Random springs in a harmonic kagome lattice: the zero-point energy

Atoms of mass 1 on an infinite kagome lattice move in two dimensions. A spring along the unit vector d costs ½K(d·(x_i − x_j))², with K = 1 to first neighbours (2 springs per atom). Independently, with probability 1/2, each spring has its stiffness multiplied by 3.
Bound the quantum ground-state energy per atom, e, with ħ = 1.

Bounds and ranges, including those in percent, are rounded outwards (lower ends down, upper ends up). Gaps and other percentages come from the printed bounds.

Let ξ = 1 or 3 be the factor on a spring's stiffness, so that ξ_k = ⟨ξᵏ⟩ = 2, 5, 14, 41, 122. With D the force-constant matrix in mass-weighted coordinates, e = ½ tr √D per atom. This is 1.23469 to 1.23720 if every ξ = 1, and 2.13855 to 2.14288 if every ξ = 3. It is jointly concave in the ξ's and, as a trace norm, jointly convex in their square roots. By Jensen's inequality, the uniform crystal with ξ = 2 gives e ≤ 1.7497, and that with ξ = 1.866 ≤ ⟨√ξ⟩² gives e ≥ 1.6866. The latter is also the energy of two pure domains, up to rounding.

At most μ₀ = 2 modes per atom can have ω > 0. The moments μ_k = tr Dᵏ per atom are sums over closed walks on the springs. Staying on one has the weight K(1/m_i + 1/m_j), and stepping to another at the same atom ±K/m times the cosine of their angle. Using one spring j times brings a factor ξ_j:
μ₁ = 4ξ₁ = 8
μ₂ = 8ξ₂ + 6ξ₁² = 64
μ₃ = 16ξ₃ + 36ξ₁ξ₂ + (13/2)ξ₁³ = 636
μ₄ = 32ξ₄ + 96ξ₁ξ₃ + (105/2)ξ₂² + 79ξ₁²ξ₂ + (17/2)ξ₁⁴ = 14057/2
μ₅ = 64ξ₅ + 240ξ₁ξ₄ + 285ξ₂ξ₃ + 265ξ₁²ξ₃ + (2245/8)ξ₁ξ₂² + (605/4)ξ₁³ξ₂ + (105/8)ξ₁⁵ = 331117/4

Now 2e sums ω over the modes, and μ_k sums ω²ᵏ. By Hölder's inequality, e ≤ ½√(μ₀μ₁) ≤ 2.0000 and e ≥ ½√(μ₁³/μ₂) ≥ 1.4142. Polynomials that are nonnegative for ω ≥ 0 and have no odd power beyond ω, summed over the modes, do better:
(ω − 1.5)²(ω − 3)²(ω² + 9ω + 24.75) = ω⁶ − 27ω⁴ + 379.6875ω² − 820.125ω + 501.1875 ≥ 0, so 1640.25e ≤ 501.1875μ₀ + 379.6875μ₁ − 27μ₂ + μ₃, or e ≤ 1.7973.
ω(ω − 2)²(ω − 4)²(11ω³ + 132ω² + 556ω + 864) = 11ω⁸ − 456ω⁶ + 6576ω⁴ − 47360ω² + 55296ω ≥ 0, so 110592e ≥ 47360μ₁ − 6576μ₂ + 456μ₃ − 11μ₄, or e ≥ 1.5436.

Such polynomials with n double roots need the moments up to μ_2n, and the best roots are Gauss nodes. The moments are exact, from an expansion in the fluctuations of ξ with the listed number of terms.
n | μ_2n/μ_(2n−1) | terms | e ≥ | e ≤ | gap/upper bound | seconds from n − 1 to n
2 | 11.1 | 908 | 1.578 | 1.787 | 12% | 0.005
3 | 12.3 | 6280 | 1.634 | 1.742 | 6.2% | 0.01
4 | 13.0 | 41472 | 1.658 | 1.725 | 3.9% | 0.08
5 | 13.4 | 263472 | 1.671 | 1.716 | 2.6% | 0.7
6 | 13.7 | 1638386 | 1.6785 | 1.7112 | 1.9% | 4
The moments haven't caught up with the lower bound from uniform crystals, and 1.6866 ≤ e ≤ 1.7112.

The random mixture lies at most 1.5% above two pure domains. At other probabilities, with n = 5 or the domains for the lower bound:
probability | μ₁ | μ₂ | e ≥ | e ≤ | excess over domains
0.1 | 4.8 | 23.04 | 1.3250 (domains) | 1.3454 | at most 1.6%
0.25 | 6 | 37.5 | 1.4606 (domains) | 1.4866 | at most 1.8%
0.75 | 10 | 93.5 | 1.9125 (domains) | 1.9392 | at most 1.4%
0.9 | 11.2 | 112.64 | 2.0481 (domains) | 2.0701 | at most 1.1%